Moment hierarchy for the spin-1/2 Heisenberg model on a five-coordinated tetragonal net, J = (1, −0.3)

Spins 1/2 sit on an infinite five-coordinated tetragonal net. Its 3D cell has four sites (A1 to A4), and A3(0,0,1) is A3 shifted by (0,0,1) cells. Each cell's ten bonds form two symmetry classes:
class 1, J₁ = 1: A1–A3, A1–A3(0,0,1), A1–A4, A1–A4(1,0,0), A2–A3, A2–A3(0,1,0), A2–A4, A2–A4(1,1,−1) (making a connected net)
class 2, J₂ = −0.3: A1–A2, A3–A4(1,0,−1) (making dimers)
H = Σ J Sᵢ·Sⱼ counts each bond once, with ħ = 1. Bound the ground-state energy per site, e.

Bounds and proved ranges are rounded outwards (lower ends down, upper ends up), and a tiny safety margin can shift even round values. Gaps and percentages come from the printed numbers.

Let c₁, c₂ be the means of ⟨S·S⟩ over each class. Then e = 2c₁ − 0.15 c₂. Adding angular momenta shows −c₂ ≥ −1/4 on a bond and 4c₁ ≥ −3/2 on a four-arm star (A1, A3, A4, A3(0,0,1), A4(1,0,0)). Multiplying by 0.15 and 0.5 and summing gives e ≥ −0.7875.

Any state bounds e from above. These repeat a unit along the given cell vectors, perhaps with commuting or disjoint gates on top, so that interval arithmetic can evaluate them on the infinite lattice.
optimized unit | repeated by | e ≤
four unentangled spins | (1,0,0) (0,1,0) (0,0,1) | −0.5375 + 10⁻⁶
four spins with 10 commuting gates exp(−iθSᶻSᶻ), one a bond, in local axes | (1,0,0) (0,1,0) (0,0,1) | −0.6720
one 16-site cluster | (1,1,0) (1,1,−2) (1,−1,0) | −0.6337
one 16-site cluster joined by four 4-site gates | (1,2,−2) (1,0,0) (0,1,1) | −0.6828

The matrix ⟨P†Q⟩ over any list of operators is positive semidefinite in every state. A ground state averaged over symmetries keeps its energy, so entries can be equated under translations and 8 point operations, and many vanish or coincide by spin symmetries and time reversal. Optimizing over the remaining entries, or moments, is a semidefinite program, whose dual certificate is verified in interval arithmetic. The list is centred on A1, with 1 included, and reach is the sum of an operator's sites' distances from the centre, in bonds. For example, with A1, A3, A2 as sites 0 to 2, the matrix's real part, summed over components, includes
P \ Q | S₀ | S₁ | S₂ | iS₀×S₁ | iS₀×S₂
S₀ | 3/4 | c₁ | c₂ | −c₁ | −c₂
S₁ | c₁ | 3/4 | c₁ | c₁ | 0
S₂ | c₂ | c₁ | 3/4 | 0 | c₂
iS₀×S₁ | −c₁ | c₁ | 0 | 3/8 − (1/2)c₁ | (1/2)c₁
iS₀×S₂ | −c₂ | 0 | c₂ | (1/2)c₁ | 3/8 − (1/2)c₂

rung | operators added (how many) | moments | e ≥ | relative gap to −0.6828 | uncertified c₁, c₂ | seconds
1 | Sᵢ to reach 1 (6) | 6 | −1.6126 | 136% | −0.75, 0.75 | <0.1
2 | Sᵢ to reach 3 (53) | 93 | −1.6126 | 136% | −0.75, 0.75 | <0.1
3 | Sᵢ·Sⱼ on bonds to reach 4 (29) | 182 | −0.9364 | 37% | −0.45, 0.25 | 0.1
4 | Sᵢ×Sⱼ on bonds to reach 4 (29) | 357 | −0.7374 | 8.0% | −0.35, 0.22 | 0.2
5 | rank-2 SᵢSⱼ on bonds to reach 4 (29) | 357 | −0.7374 | 8.0% | −0.35, 0.22 | 0.2
6 | products of spins two steps apart to reach 2 (60) | 780 | −0.7249 | 6.2% | −0.35, 0.21 | 0.7
7 | three-spin products to reach 2 (40) | 1049 | −0.7232 | 5.9% | −0.35, 0.21 | 2
8 | Sᵢ to reach 4 (108); Sᵢ×Sⱼ on bonds to reach 6 (94); products of spins two steps apart to reach 3 (102); three-spin products to reach 3 (100) | 4182 | −0.7121 | 4.3% | −0.34, 0.21 | 35
Rank 2 is the symmetric traceless part of the tensor product, and pairs two steps apart get all three products. Three-spin products live on connected triples, as Sᵢ(Sⱼ·Sₖ) and Sᵢ·(Sⱼ×Sₖ). The levels of a four-arm star require 4c₁ ≥ −1.5, but rungs 1, 2 and 3 have −3.00, −3.00 and −1.80. Rung 4 has −1.40.

Starting from rung 7's −0.7232, each group of operators is either dropped or extended by one shell, and the extensions' gains were used to choose rung 8:
operators | e ≥ if dropped | next reach (how many) | moments | e ≥ if extended
Sᵢ | −0.7446 | 4 (108) | 1854 | −0.7189
Sᵢ·Sⱼ on bonds | −0.7235 | 5 (66) | 1429 | −0.7230
Sᵢ×Sⱼ on bonds | −0.7398 | 5 (66) | 1807 | −0.7179
rank-2 SᵢSⱼ on bonds | −0.7232 | 5 (66) | 2187 | −0.7232
products of spins two steps apart | −0.7304 | 3 (102) | 1469 | −0.7223
three-spin products | −0.7249 | 3 (100) | 1431 | −0.7205
Dropping Sᵢ costs most, 0.0214 or 53% of that rung's gap. Of the extensions that were run, that of Sᵢ×Sⱼ on bonds gains most, 0.0053 or 13% of that rung's gap. Adding Sᵢ·Sⱼ on bonds gained 0.6762 at first, but only 0.0003 of that is lost by dropping them now.

Rung 8 raises the −0.7875 worked out above to −0.7121, with a separate certificate that isn't printed. So −0.7121 ≤ e ≤ −0.6828, which is 0.1453 to 0.1746 below the unentangled state's −0.5375. Quantum Monte Carlo on 864 sites at temperature 1/40 gives an uncertified −0.6913 ± 0.0001, 71% of the way from the lower bound to the upper. Minimizing and maximizing a mean under rung 7 and e ≤ −0.6828 bounds it too.
symmetry-averaged mean | rung 8, uncertified | best trial state | proved range
c₁ | −0.340 | −0.326 | −0.346 to −0.322
c₂ | 0.211 | 0.211 | 0.122 to 0.247
S·S on A1–A2(0,−1,1) (2 steps) | 0.210 | not run | ≥ 0.090
S·S on A1–A3(0,1,0) (2 steps) | −0.183 | not run | −0.274 to −0.038
S·S on A1–A1(0,1,0) (3 steps) | 0.176 | not run | ≥ −0.030
S·S on A1–A3(1,0,0) (3 steps) | −0.184 | not run | −0.291 to −0.006
S·S on A1–A4(0,1,0) (4 steps) | −0.172 | not run | not run

At other values of J₂, rung 7 and a state with commuting gates, its repeating unit and angles chosen afresh for each row, give these bounds, beside the rung's uncertified means:
J₂ | e ≥ | e ≤ | relative gap | c₁ | c₂ | S·S on A1–A2(0,−1,1)
−0.9 | −0.7882 | −0.7379 | 6.8% | −0.34 | 0.22 | 0.22
−0.7 | −0.7662 | −0.7158 | 7.0% | −0.34 | 0.22 | 0.22
−0.5 | −0.7445 | −0.6938 | 7.3% | −0.35 | 0.22 | 0.21
−0.1 | −0.7021 | −0.6502 | 8.0% | −0.35 | 0.21 | 0.21
0.1 | −0.6816 | −0.6287 | 8.4% | −0.35 | 0.20 | 0.21
0.5 | −0.6424 | −0.5860 | 9.6% | −0.34 | 0.19 | 0.20